The first gap of a non-separable two-dimensional optical lattice, without searching the zone

An atom in the infinite continuum has H = −(∂x² + ∂y²) + V, of period 2π in each coordinate, with

V = −2 C₁ − 2.5 C₂ − 0.8 C₃ + 0.8 C₄ + 0.4 C₅
C₁ = cos x
C₂ = cos y
C₃ = cos 2x
C₄ = cos x cos y
C₅ = cos 2y

All quantities are dimensionless, and Eₙ(k) is the nth Bloch level. Bound Δ = min E₂(k) − max E₁(k).

Bounds are rounded outwards (lower ones down, upper ones up). Percentages and bounds on Δ come from the printed numbers.

First compare with separable potentials. For factors in [−1, 1], a product falls short of 1 by at most the sum of their shortfalls, and is at most the mean of their squares. Both bounds are exact at the origin:

−1 + cos x + cos y ≤ C₄ ≤ 1/2 + (1/4) cos 2x + (1/4) cos 2y
V ≥ V₋ = −0.8 − 1.2 cos x − 0.8 cos 2x − 1.7 cos y + 0.4 cos 2y
V ≤ V₊ = 0.4 − 2 cos x − 0.6 cos 2x − 2.5 cos y + 0.6 cos 2y

Their bands are sums of one-dimensional bands, whose edges are periodic or antiperiodic levels. Leaving out the constants:

axis | V₋: band 1 starts above | V₋: band 2 starts above | V₊: band 1 ends below
x | −0.751 | 0.777 | −1.291
y | −0.754 | 0.465 | −1.257

So E₁ ≤ 0.4 − 1.291 − 1.257 = −2.148 and, exciting along y, E₂ ≥ −0.8 − 0.751 + 0.465 = −1.086. That proves Δ ≥ 1.062.

Next put walls at x, y = ±π. Every Bloch state is allowed by free (Neumann) walls, and every state within hard (Dirichlet) walls obeys any Bloch condition. So at all k, E₂ is at least the second free level N₂, and E₁ at most the first hard level D₁. The box's states separate by parity. Term by term V ≥ −(2×1 + 2.5×1 + 0.8×1 + 0.8×1 + 0.4×1) = −6.5, and subdividing the cell proves V ≥ v = −4.11.

The factor cosⁿ(x/2) vanishes on the walls, and has ⟨−∂x²⟩ = n²/(8n − 4) and ⟨cos hx⟩ = n!²/[(n − h)!(n + h)!]. The product with n = 4 and 2 has kinetic energy 4/7 + 1/3, and ⟨C₁⟩ = 4/5, ⟨C₂⟩ = 2/3, ⟨C₃⟩ = 2/5, ⟨C₄⟩ = 8/15 and ⟨C₅⟩ = 1/6. So D₁ ≤ −2.188, which with the bound from V₋ gives Δ ≥ 1.102.

N₂ is the least of the second all-even free level and the other parities' lowest ones.

In large bases of sines and cosines, Ritz's method and a Schur complement, with V ≥ −4.11 on the omitted functions, give:

walls | first function | its energy | lowest level | second level
free | 1 | 0 | [−2.247, −2.246] | [−0.029, −0.028]
free | sin(y/2) | 1.5 | [−0.93852, −0.93851] | –
free | sin(x/2) | 1.25 | [−0.497, −0.496] | –
free | sin(x/2) sin(y/2) | 2.95 | [1.151, 1.152] | –
hard | cos(x/2) cos(y/2) | −1.55 | [−2.23005, −2.23004] | –

So N₂ ≥ −0.93852, from the sin(y/2) level, D₁ ≤ −2.23004, and Δ ≥ 1.29152. Conversely, E₂ ≤ −0.93851 at k = (0, 1/2) and E₁ ≥ −2.23005 at (1/2, 1/2), so Δ ≤ 1.29154. Reflected in the walls, a box's states are Bloch states, and here the walls lose nothing within the precision. Smaller bases, with at least one function for each level, fall short of that upper bound on Δ as follows.

kinetic energy up to | free functions | N₂ ≥ | D₁ ≤ | Δ ≥ | relative shortfall | time
1 | 6 | −3.75 | −1.54 | −2.21 | 271% | 9 ms
2.5 | 13 | −2.23 | −2.14 | −0.09 | 107% | 26 ms
5 | 22 | −1.08 | −2.17 | 1.09 | 16% | 10 ms
10 | 39 | −0.9422 | −2.2266 | 1.2844 | 0.55% | 14 ms
20 | 71 | −0.93853 | −2.22993 | 1.29140 | 0.011% | 18 ms

Moving one pair of walls to 0 and 2π gives N₂ ≥ −2.24 and D₁ ≤ −0.492 for x; N₂ ≥ −2.237 and D₁ ≤ −0.935 for y. Each of these fails to separate the bands.